Quantum Max Cut on a bipartite graph with 9 vertices and 12 edges

On 9 qubits, hᵢⱼ = (1 − SWAPᵢⱼ)/2 projects on a singlet. Bound the top eigenvalue λ of Σ hᵢⱼ over the 12 edges 1–2, 1–8, 2–3, 2–9, 3–4, 4–5, 4–7, 5–6, 6–7, 6–9, 7–8, 8–9.

Bounds are rounded outwards (lower ones down, upper ones up). Percentages come from the printed bounds, and the share of λ that the matching achieves is rounded down.

Any state's score bounds λ from below. A maximum cut, {1,3,5,7,9} | {2,4,6,8}, takes every edge, and scores 12/2 as a product state. Singlets on the matching 2–9, 3–4, 5–6, 7–8 leave 1/4 on the other edges, and score 4 + 8/4 = 6.

From above, a star of d edges has Σh ≤ (d+1)/2, so the positive parts of 2⟨h⟩ − 1 form a fractional matching. Its dual, yᵢ + yⱼ ≥ 1 with y = 1 on {2,4,6,8} (0 elsewhere), gives λ ≤ (12 + 4)/2 = 8.

Squares of Hermitian operators are nonnegative, and expand by h² = h and {hᵢⱼ, hᵢₖ} = (hᵢⱼ + hᵢₖ − hⱼₖ)/2. Images are under (1 5)(2 4)(6 8)(7 9).
  (2 − (h₁₂ + h₂₃ + h₂₉))² = 4 − 2(h₁₂ + h₂₃ + h₂₉) − 0.5(h₁₃ + h₁₉ + h₃₉), weight 1, 2 images
  (2 − (h₁₈ + h₇₈ + h₈₉))² = 4 − 2(h₁₈ + h₇₈ + h₈₉) − 0.5(h₁₇ + h₁₉ + h₇₉), weight 1, 2 images
The weighted sum is ≥ 0, with constant 2×4 + 2×4 = 16. Dropping non-edges, each coefficient of −h should reach 2:
  1–2, 4–5: 2
  1–8, 5–6: 2
  2–3, 3–4: 2
  2–9, 4–7: 2
  6–7, 8–9: 2
  6–9, 7–8: 2
So λ ≤ 16/2 = 8.

Diagonalization certifies 7.75727 ≤ λ ≤ 7.75728. Measured from the lower end, the stars are 3.1% off and these squares 3.1%. At level k of a hierarchy, a semidefinite program finds the best sum of squares of degree-k polynomials in Paulis or swaps:
  Pauli level 1 (20 moments): λ ≤ 12.0001, 55% off
  swap level 1 (218 moments): λ ≤ 7.8345, 1.0% off
  Pauli level 2 (218 moments, 0.1 s): λ ≤ 7.7818, 0.32% off
  swap level 1 plus products of two edges (620 moments, 0.6 s): λ ≤ 7.75728, <0.001% off

Uncertified ⟨h⟩ at swap level 1 (in brackets, the top eigenstate), for one edge of each symmetry class: 0.67 (0.68) on 1–2, 0.68 (0.68) on 1–8, 0.66 (0.64) on 2–3, 0.62 (0.62) on 2–9, 0.65 (0.66) on 6–7, 0.62 (0.60) on 6–9.

Total spin 9/2 scores 0. For each lower total spin S, the top eigenvalue, and its bound from swap level 1 with ⟨hS²⟩ = S(S+1)⟨h⟩ imposed:
  S = 7/2, irrep [8,1], dimension 9 − 1 = 8: x/2 ≈ 2.802, where x⁴ − 13x³ + 58x² − 104x + 63 = 0; bound 2.802
  S = 5/2, irrep [7,2], dimension 36 − 9 = 27: 5.095; bound 5.229
  S = 3/2, irrep [6,3], dimension 84 − 36 = 48: 6.750; bound 6.903
  S = 1/2, irrep [5,4], dimension 126 − 84 = 42: 7.757; bound 7.832
Only S = 1/2 has a bound reaching λ.

By the printed squares alone, the matching achieves 6/8 ≥ 75.0% of λ.